Exactly solvable pieces for the SU(4) Heisenberg model on the Shastry–Sutherland lattice, J = (1, 1/4)

SU(4) spins, each with four colours, sit on the infinite Shastry–Sutherland lattice (a square lattice with orthogonal diagonal dimers, equivalent to the tiling 3².4.3.4). Its 2D cell has four sites (A1 to A4), and A2(−1,0) is A2 shifted by (−1,0) cells. Each cell's ten bonds form two symmetry classes:
class 1, J₁ = 1: A1–A2, A1–A2(−1,0), A1–A3, A1–A3(0,1), A2–A4, A2–A4(0,1), A3–A4, A3–A4(−1,0) (making a connected net)
class 2, J₂ = 1/4: A1–A4(−1,1), A2–A3 (making dimers)
H = Σ J Pᵢⱼ counts each bond once, and Pᵢⱼ swaps two sites' colours. Bound the ground-state energy per site, e.

Decimal bounds are rounded outwards (lower ones down, upper ones up). Gaps and percentages come from the printed numbers.

Let pₖ be the mean of ⟨P⟩ over class k. The classes have 2 and 1/2 bonds per site, so e = 2p₁ + (1/8)p₂. An operator inequality on a small piece, averaged over its symmetry copies, constrains p₁ and p₂ in any state. Minimizing e under such constraints gives a lower bound. A piece's sites are numbered as listed. The sum C of all swaps within a set equals Σ (column − row) over the boxes of its Young diagram, which has at most four rows, and subsets' diagrams combine by the Littlewood–Richardson rule. Diagrams are given by row lengths, in the order of the C terms.

Single bonds allow −1 ≤ p₁, p₂ ≤ 1, so e ≥ −17/8, with the optimum p = (−1, −1).

Stars.
(a) On the four-arm star {A1, A2, A3, A2(−1,0), A3(0,1)}, P₁₂+P₁₃+P₁₄+P₁₅ = C(1…5) − C(2…5) has minimum −3, at [2,1³] [2,1,1] (C = −5, −2), and next −2, for example at [2,2,1] [2,2] (C = −2, 0). Its four bonds of class 1 give 4p₁ ≥ −3, which the last optimum's −4 violates.
(b) On the five-arm star {A1, A2, A3, A2(−1,0), A3(0,1), A4(−1,1)}, P₁₂+P₁₃+P₁₄+P₁₅+P₁₆ = C(1…6) − C(2…6) has minimum −3, at [2,2,1,1] [2,2,1] (C = −5, −2) and [3,1³] [3,1,1] (C = −3, 0), and next −2, for example at [3,2,1] [3,2] (C = 0, 2). Its bonds 1–2, 1–3, 1–4, 1–5 (class 1) and 1–6 (class 2) give 4p₁ + p₂ ≥ −3, which the last optimum's −5 violates.
By (a) and (b), e = (3/8)(4p₁) + (1/8)(4p₁ + p₂) ≥ −9/8 − 3/8 = −3/2, now at p = (−3/4, 0).

Simplices gain nothing, as p = (−3/4, 0) still satisfies the one inequality kept for these pieces: 2p₁ + p₂ ≥ −3, from equal weights on the triangle {A1, A2, A3}.

Complete multipartite pieces gain nothing, as p = (−3/4, 0) still satisfies the one inequality kept for these pieces: 4p₁ ≥ −4, from equal weights on the square {A1, A4, A2, A3} (opposite corners first).

Pieces with weighted inner bonds gain nothing, as p = (−3/4, 0) still satisfies all 28 inequalities kept for these pieces, which aren't listed here.

Trial states give upper bounds.
A group of n sites, antisymmetrized in n colours, has P = −1 inside. Between groups of n and m sites with s colours in common, ⟨P⟩ = s/(nm).
Colour {A1, A3} with 1,2, {A2, A4} with 3,4, {A1(0,1), A3(0,1)} with 3,4 and {A2(0,1), A4(0,1)} with 1,2, and repeat by (1,0) and (0,2). Then p₁ = (4 × (−1) + 12 × 0)/16 = −1/4 and p₂ = (2 × 0 + 2 × 1/2)/4 = 1/4, so e ≤ −15/32 = −0.46875.
Colour {A1, A2, A3, A4} with 1,2,3,4, and repeat in every cell. Then p₁ = (4 × (−1) + 4 × 1/4)/8 = −3/8 and p₂ = (−1 + 1/4)/2 = −3/8, so e ≤ −51/64 < −0.7968.
Random colours have e = 17/32, and the second state gains 85/64 on that.

Each row keeps the pieces above it, except in the last column. Gaps run from the exact fractions above to the −51/64 of the second state, relative to that gain.
pieces added | inequalities kept for these pieces (the strongest for each left side) | e ≥ | gap | e ≥ from these and single bonds
single bonds | 4 | −2.1250 | 100% | −2.1250
stars | 5 | −1.5000 | 53% | −1.5000
simplices | 1 | −1.5000 | 53% | −2.1250
complete multipartite pieces | 1 | −1.5000 | 53% | −2.1250
pieces with weighted inner bonds | 28 | −1.5000 | 53% | −2.1250
Of the inequalities kept in all rows together, 31 aren't printed above, as no bound in the table needs them.

So −1.5000 ≤ e ≤ −0.7968. The second state leaves slack 3/2 in (a) and 9/8 in (b). Multiplied by 3/8 and 1/8, that is 80% and 20% of the gap of 45/64. With e ≤ −51/64, single bonds and the lettered inequalities force −0.750 ≤ p₁ ≤ −0.335. Separable pairs have p₁ ≥ 0, so there are entangled bonds in class 1.

Varying J₂ alone needs no new inequality. The bound is then a broken line:
J₂ | optimal p | e ≥
0 to 1 | (−3/4, 0) | −3/2
1 to 2 | (−1/2, −1) | −1 − (1/2)J₂